Delsarte–Yudin bounds for 49 pure states on ℂP² with the soft-core repulsion 1/(1 + (r/0.6)³)

N = 49 pure states of a system with 3 levels act as classical particles. Unit vectors x and y have the distance r = √(1 − |⟨x,y⟩|²). The energy E sums 1/(1 + (r/0.6)³) over all 1176 pairs, and E₀ is its minimum. Particles may coincide.

Bounds are rounded outwards (lower ones down, upper ones up). Gaps and the slack on the trial come from the printed bounds.

Write 1/(1 + (r/0.6)³) as f(t), with t = |⟨x,y⟩|². The zonal polynomials of ℂP² are P₁ = (3t − 1)/2, P₂ = (10t² − 8t + 1)/3, P₃ = (35t³ − 45t² + 15t − 1)/4, P₄ = (126t⁴ − 224t³ + 126t² − 24t + 1)/5, P₅ = (462t⁵ − 1050t⁴ + 840t³ − 280t² + 35t − 1)/6, … By the addition theorem, each structure factor S_k = 1 + (2/49) Σ_pairs P_k(t) is a sum of squares. For h = Σ c_k P_k,
E = 1200.5 c₀ − 24.5 h(1) + Σ_pairs (f − h) + 24.5 Σ_(k≥1) c_k S_k,
so E₀ ≥ 1200.5 c₀ − 24.5 h(1) if h ≤ f and c₁, c₂, … ≥ 0. Numerically f = 0.323 + 0.421 P₁ + 0.248 P₂ + 0.0778 P₃ − 0.00487 P₄ − 0.0245 P₅ − 0.0194 P₆ + … The negative P₄ term rules out h = f.

Linear programs find h, and interval arithmetic proves h ≤ f. The dual optimum (uncertified) gives a particle w partners at each contact point t, and its first negative S_k shows the least degree worth trying next.
degree | t (w) with w ≥ 0.01 | f(t) | lower bound | next S_k ≤ −0.002 (k ≤ 20) | seconds
1 | 0.319 (48) | 0.278 | 326.7 | S₂ = −7.6 | 0.04
2 | 0 (15.2), 0.467 (32.8) | 0.178, 0.357 | 353.22 | S₃ = −4.8 | 0.04
3 | 0.075 (19.4), 0.464 (27.4), 1 (1.2) | 0.195, 0.355, 1 | 359.732 | S₆ = −0.61 | 0.05
6 | 0 (2.6), 0.085 (16.5), 0.459 (27.7), 1 (1.2) | 0.178, 0.198, 0.352, 1 | 359.762 | – | 0.06

The best of 300 descents puts the particles on 26 sites, to within r = 0.02: 1 site holding 3, 21 sites holding 2 and 4 sites holding 1. Between sites t runs from 0.0001 to 0.698. Its S_k start 0.00018, 0.0028, 0.021, 3.7, 2.5, 1.3. Its verified energy gives 359.762 ≤ E₀ ≤ 360.185. Random positions average 380.25, so the correlation energy (the amount that the upper bound saves) is 20.07. Relative to the correlation energy, the gap is 167% at degree 1, 35% at 2, 2.3% at 3 and 2.1% at 6.

A short certificate is exactly
h = 0.320059 + 0.40385 P₁ + 0.21959 P₂ + 0.0565 P₃,
with h ≤ f proved on 24 subintervals. It has h(1) = 0.999999 against f(1) = 1, so E₀ ≥ 359.730. Its slack on the trial is 0.455. From unrounded values, the S_k supply 10.1% of that, including S₂ (3.3%) and S₃ (6.4%). The table shares out the rest, assigning the trial's pairs to the nearest local minimum of f − h.
t | P₁, P₂, P₃ | f | h | pairs | share of slack
0.075 | −0.388, 0.152, −0.028 | 0.195363 | 0.195362 | 488 | 21.5%
0.464 | 0.196, −0.186, −0.058 | 0.355020 | 0.355018 | 664 | 68.4%
1 | 1, 1, 1 | 1.000000 | 0.999999 | 24 | under 0.1%

The same h gives E₀ ≥ 0.1600295N² − 0.4999995N for every N.
N | lower | trial's sites × occupancy | upper
47 | 330.005 | 15×2 + 17×1 | 330.657
48 | 344.707 | 18×2 + 12×1 | 345.290
49 | 359.730 | 1×3 + 21×2 + 4×1 | 360.185
50 | 375.073 | 18×2 + 14×1 | 375.741
51 | 390.736 | 20×2 + 11×1 | 391.412

Must particles come close? If all pairs have r ≥ r₀, h ≤ f is only needed there, and degree 20 gives E ≥ 359.886 for r₀ = 0.05, E ≥ 360.159 for r₀ = 0.1 and E ≥ 360.632 for r₀ = 0.2. The last exceeds the upper bound, so every ground state has a pair with r < 0.2.